Weighted Anderson clusters for the spin-1 Heisenberg comb with biquadratic exchange

Each cell n ∈ ℤ has spins aₙ and bₙ of length 1 (ħ = 1), and

H = Σₙ [aₙ·aₙ₊₁ + 0.75 aₙ·bₙ + 0.5 (aₙ·aₙ₊₁)² + 0.375 (aₙ·bₙ)²].

Bound the ground-state energy per cell, e, by sharing each coupling among its copies in a finite cluster, equally and then optimally.

Gaps come from the printed, rounded bounds.

If the translates of K add up to H, then e is at least K's lowest level. All bounds are verified and rounded outwards. On the consecutive sites a₁, b₁, a₂, equal shares give

K = a₁·a₂ + (3/4) a₁·b₁ + (1/2) (a₁·a₂)² + (3/8) (a₁·b₁)².

The sectors of K begin at −0.875 for total spin 0 (1 multiplet), −0.545 for 1 (3), (7 − 2√13)/8 ≈ −0.026 for 2 (2) and 2.625 for 3 (1). So e ≥ −0.875.

On the consecutive sites a₁, b₁, a₂, b₂, a₃ (written a₁…a₃), equal shares give

K = (1/2) (a₁·a₂ + a₂·a₃) + (3/8) (a₁·b₁ + a₂·b₂) + (1/4) [(a₁·a₂)² + (a₂·a₃)²] + (3/16) [(a₁·b₁)² + (a₂·b₂)²].

The lowest sectors of K begin at −0.363 for total spin 0 (6 multiplets), −0.471 for 1 (15), −0.4734 for 2 (15) and 0.019 for 3 (10). So e ≥ −0.474.

The lowest multiplet has ⟨a₁·a₂⟩ = −1.090 and ⟨a₂·a₃⟩ = −1.113; ⟨a₁·b₁⟩ = −1.11 and ⟨a₂·b₂⟩ = −1.01; ⟨(a₁·a₂)²⟩ = 1.58 and ⟨(a₂·a₃)²⟩ = 1.75; ⟨(a₁·b₁)²⟩ = 1.35 and ⟨(a₂·b₂)²⟩ = 1.80. To first order, moving part of a positive coupling to a copy with a higher mean raises the level, though the joint optimum need not follow this for every copy. Optimizing and rounding gives

K = 0.56 a₁·a₂ + 0.44 a₂·a₃ + 0.16 a₁·b₁ + 0.59 a₂·b₂ + 0.3 (a₁·a₂)² + 0.2 (a₂·a₃)² + 0.08 (a₁·b₁)² + 0.295 (a₂·b₂)².

The lowest sectors of K begin at −0.400 for total spin 0, −0.436 for 1, −0.438 for 2 and −0.137 for 3. So e ≥ −0.438. This cluster's −0.437 in the table below uses the shares before rounding.

Matrix-product states of bond dimension χ give e ≤ −0.219 (χ = 2), −0.314 (χ = 4), −0.334 (χ = 8), −0.340 (χ = 16) and −0.341 (χ = 32 to 48). For 8 of the 13 clusters tried, picked by their results, the table has the lower bound with equal shares, that level's total spin, and the bound with optimized shares. A gap is the distance to −0.341 as a fraction of that bound's depth below the infinite-temperature energy of 7/6.

cluster | spins | states | equal shares | total spin | gap | optimized | gap | time
a₁b₁a₂ | 3 | 27 | −0.875 | 0 | 35% | −0.875 | 35% | 0.01 s
a₁…b₂ | 4 | 81 | −0.691 | 1 | 23% | −0.691 | 23% | 0.01 s
a₁…a₃ | 5 | 243 | −0.474 | 2 | 8.8% | −0.437 | 6.4% | 0.04 s
a₁…b₃ | 6 | 729 | −0.499 | 2 | 10% | −0.432 | 6.0% | 0.1 s
a₁…a₄ | 7 | 2187 | −0.487 | 1 | 9.7% | −0.404 | 4.2% | 0.3 s
a₁…b₄ | 8 | 6561 | −0.478 | 0 | 9.1% | −0.400 | 3.9% | 1 s
a₁…a₅ | 9 | 19683 | −0.438 | 2 | 6.4% | −0.379 | 2.5% | 3 s
b₁…b₅ | 9 | 19683 | −0.478 | 1 | 9.1% | −0.400 | 3.9% | 4 s

So −0.379 ≤ e ≤ −0.341. The lower bound comes from the row a₁…a₅, by a separate certificate that is not printed. Optimized, a₁…a₃ already beats the −0.438 of nine spins with equal shares. On a₁…a₄ optimizing gains 0.083. With the rest kept equal, reweighting aₙ·aₙ₊₁ alone recovers 36% of the unrounded gain; aₙ·bₙ alone, 17%; (aₙ·aₙ₊₁)² alone, 27%; (aₙ·bₙ)² alone, 19% (separate gains need not add up).

On a₁…a₅, the rounded shares below, listed from left to right, prove e ≥ −0.382. This cluster's −0.379 in the table above uses the shares before rounding. At the optimum, some state of the lowest level gives all copies of a term one mean. The means are uncertified.

term | copies' means at equal shares | new shares | common mean at the optimum | trial state
aₙ·aₙ₊₁ | −1.04, −0.97, −0.67, −0.96 | 0.15, 0.37, 0.35, 0.13 | −0.932 | −0.941
aₙ·bₙ | −1.09, −1.04, −1.04, −0.91 | 0.03, 0.22, 0.3, 0.2 | −1.054 | −1.078
(aₙ·aₙ₊₁)² | 1.59, 1.62, 1.53, 1.09 | 0.07, 0.19, 0.19, 0.05 | 1.577 | 1.644
(aₙ·bₙ)² | 1.32, 1.66, 1.36, 1.10 | 0.01, 0.12, 0.145, 0.1 | 1.481 | 1.564

Periodic rings have the uncertified energies per cell −0.2843 for 3 cells (above [−0.379, −0.341]), −0.3692 for 4 (inside) and −0.3286 for 5 (above).

With coupling J on (aₙ·bₙ)², the cluster a₁…a₃ has these rounded best shares. The upper bounds use χ ≤ 16.

J | equal-share bound | shares of aₙ·aₙ₊₁ | aₙ·bₙ | (aₙ·aₙ₊₁)² | (aₙ·bₙ)² | e ≥ | e ≤
0.1875 | −0.836 | 0.5, 0.5 | 0, 0.75 | 0.25, 0.25 | 0, 0.1875 | −0.804 | −0.744
0.5625 | −0.264 | 0.65, 0.35 | 0.25, 0.5 | 0.35, 0.15 | 0.25, 0.3125 | −0.216 | −0.078
0.75 | −0.066 | 0.65, 0.35 | 0.3, 0.45 | 0.35, 0.15 | 0.45, 0.3 | −0.007 | 0.144
1.125 | 0.322 | 0.7, 0.3 | 0.3, 0.45 | 0.3, 0.2 | 0.7, 0.425 | 0.384 | 0.546